Closed-form bounds for a C₂₄H₁₆ hydrocarbon with five hexagons in the Hubbard model

The molecule is C₂₄H₁₆, with the SMILES c1ccc(-c2cccc3c2ccc2ccc4ccccc4c23)cc1. Its 24 carbons, numbered in that order, have one π orbital each, and the 28 bonds are 1–2–…–22, 23–24, 1–24, 4–23, 5–10, 9–22, 13–22 and 16–21. The Hamiltonian is H = −t Σ hᵢⱼ + U Σ nᵢ↑nᵢ↓, where hᵢⱼ = Σσ (c†ᵢσ cⱼσ + h.c.) hops along a bond. Here t = 1 and U = 3, so energies are in units of t.

We bracket E₀, the lowest energy of this finite lattice model with 24 π electrons, from the bond graph and its spectrum. Working figures are rounded, while bounds come from interval arithmetic.

Bounds are rounded outwards (lower ones down, upper ones up), and working figures to the nearest. Gaps and percentages come from the printed bounds.

The graph is bipartite, with the 12 atoms 1, 3, 5, 7, 9, 11, 13, 15, 17, 19, 21 and 23 on one sublattice and 12 on the other, so by Lieb's theorem the ground state has spin 0. Its adjacency matrix A has no zero eigenvalues, and the eigenvalues are ±x, where y = x² solves y¹² − 28y¹¹ + 338y¹⁰ − … + 256 = 0. So x = 2.53351, 2.27289, 2.00987, 1.76456, 1.47285, 1.41421, 1.19686, 1.11588, 1, 0.86331, 0.64076 and 0.50912. Dropping the repulsion gives E₀ ≥ −2Σx ≥ −33.588.

At half filling the repulsion equals 1.5Σ(nᵢ − 1)². Shared equally among each atom's bonds, it leaves 28 dimers, whose lowest states are singlets at w/2 − √(w²/4 + 4), with w the mean of 3/degree over the two ends.

degrees | bonds | w | energy ≥
2 and 2 | 11 | 3/2 | −1.3861
2 and 3 | 10 | 5/4 | −1.4704
3 and 3 | 7 | 1 | −1.5616

These add up to −40.8823, worse than dropping the repulsion. Give each atom all of its repulsion and half of each hop. Its d neighbours act as one orbital with hopping √d/2, so that star's lowest energy is 0.75 − √(0.5625 + d). With 16 of degree 2 and eight of degree 3, E₀ ≥ −16×0.8508 − 8×1.1375 = −22.7128.

Langer and Mattis's bound splits H − 18 by spin, into two copies of Tσ + 0.75Σsᵢ(nᵢσ − ½), where Tσ is one spin's hopping and sᵢ = 2nᵢ,−σ − 1 = ±1 is conserved. With s the diagonal matrix of those signs, each is at least −½tr√(A² + 0.5625 − 0.75(As + sA)). Changing sign on one sublattice reverses only the last term, so by concavity it can be dropped:
E₀ ≥ 18 − tr√(A² + 0.5625) ≈ 18 − 2(2.6422 + 2.3934 + 2.1452 + 1.9173 + 1.6528 + 1.6008 + 1.4124 + 1.3445 + 1.2500 + 1.1436 + 0.9864 + 0.9065) = −20.7902, and the certified bound is E₀ ≥ −20.791.

For upper bounds, let the two spins fill the negative levels of −A with opposite staggered potentials ±Δ. At Δ = 0.8, with ω = √(x² + Δ²), each eigenvalue ±x contributes −x²/ω to the hopping energy and Δ/ω to the total staggered moment.

x | eigenvalues | ω | x²/ω | Δ/ω
2.53351 | 2 | 2.65682 | 2.41592 | 0.30111
2.27289 | 2 | 2.40957 | 2.14396 | 0.33201
2.00987 | 2 | 2.16323 | 1.86738 | 0.36982
1.76456 | 2 | 1.93744 | 1.60711 | 0.41292
1.47285 | 2 | 1.67609 | 1.29425 | 0.47730
1.41421 | 2 | 1.62480 | 1.23091 | 0.49237
1.19686 | 2 | 1.43961 | 0.99504 | 0.55571
1.11588 | 2 | 1.37302 | 0.90690 | 0.58266
1.00000 | 2 | 1.28062 | 0.78087 | 0.62470
0.86331 | 2 | 1.17699 | 0.63323 | 0.67970
0.64076 | 2 | 1.02497 | 0.40057 | 0.78051
0.50912 | 2 | 0.94826 | 0.27335 | 0.84365

The hopping energy is −29.09898, and the moment per atom is m = 0.537705. Each atom's double occupancy is (1 − mᵢ²)/4, and uneven moments only lower the total, so this spin-density wave's repulsion is at most 18(1 − m²) ≈ 12.79572, and E₀ ≤ −16.303. A self-consistent unrestricted determinant reaches −16.334, with |n↑ − n↓| = 0.59 (6, 8, 11, 12, 14, 15, 17), 0.58 (3, 20, 23), 0.57 (1, 7, 18, 19), 0.56 (2, 24), 0.50 (5), 0.49 (22), 0.48 (4), 0.47 (9, 10, 21) and 0.46 (13, 16) on the atoms in brackets.

The free determinant Φ can also be mixed with Σ(nᵢ↑ − ½)(nᵢ↓ − ½)Φ. Φ's bond orders pᵢⱼ = (sign A)ᵢⱼ run from 0.385 on 4–5 to 0.762 on 14–15. Before rounding, they have Σp⁴ = 4.1967 over all pairs and Σp³ = 6.4331 over bonds. By Wick's theorem the new state has norm² v = (24 + 2×4.1967)/16 = 2.0246, and lies (33.5876 + 2×6.4331)/(4v) = 5.7362 above Φ. This two-state mixture has about −15.5876 + 2.8681 − √(2.8681² + 9v), and gives E₀ ≤ −17.862.

A product of singlets puts the six-electron ground state on the hexagons {1, 2, 3, 4, 23, 24}, {5, 6, 7, 8, 9, 10} and {13, 14, 15, 16, 21, 22} (at most −4.4333 each) and the two-electron one on 11–12, 17–18 and 19–20 (1.5 − √6.25 = −1.0000 each). The other seven bonds average to zero, so E₀ ≤ −16.299.

With the two-state mixture, −20.791 ≤ E₀ ≤ −17.862, a gap of 16% of that state's binding energy from separate atoms. Redoing the closed-form constructions at other U, with Δ retuned (to 0, the free determinant, for U ≤ 2), gives:

U | E₀ ≥ | ≤ spin-density wave | ≤ two-state mixture | ≤ product of singlets | gap to the best of these
0.5 | −30.754 | −30.587 | −30.674 | −27.122 | 0.26%
1 | −28.242 | −27.587 | −27.921 | −24.487 | 1.1%
2 | −24.065 | −21.587 | −22.759 | −19.936 | 5.7%
4 | −18.191 | −12.886 | −13.092 | −13.491 | 35%
8 | −11.782 | −6.841 | 5.542 | −7.560 | 56%
16 | −6.632 | −3.479 | 42.335 | −3.919 | 69%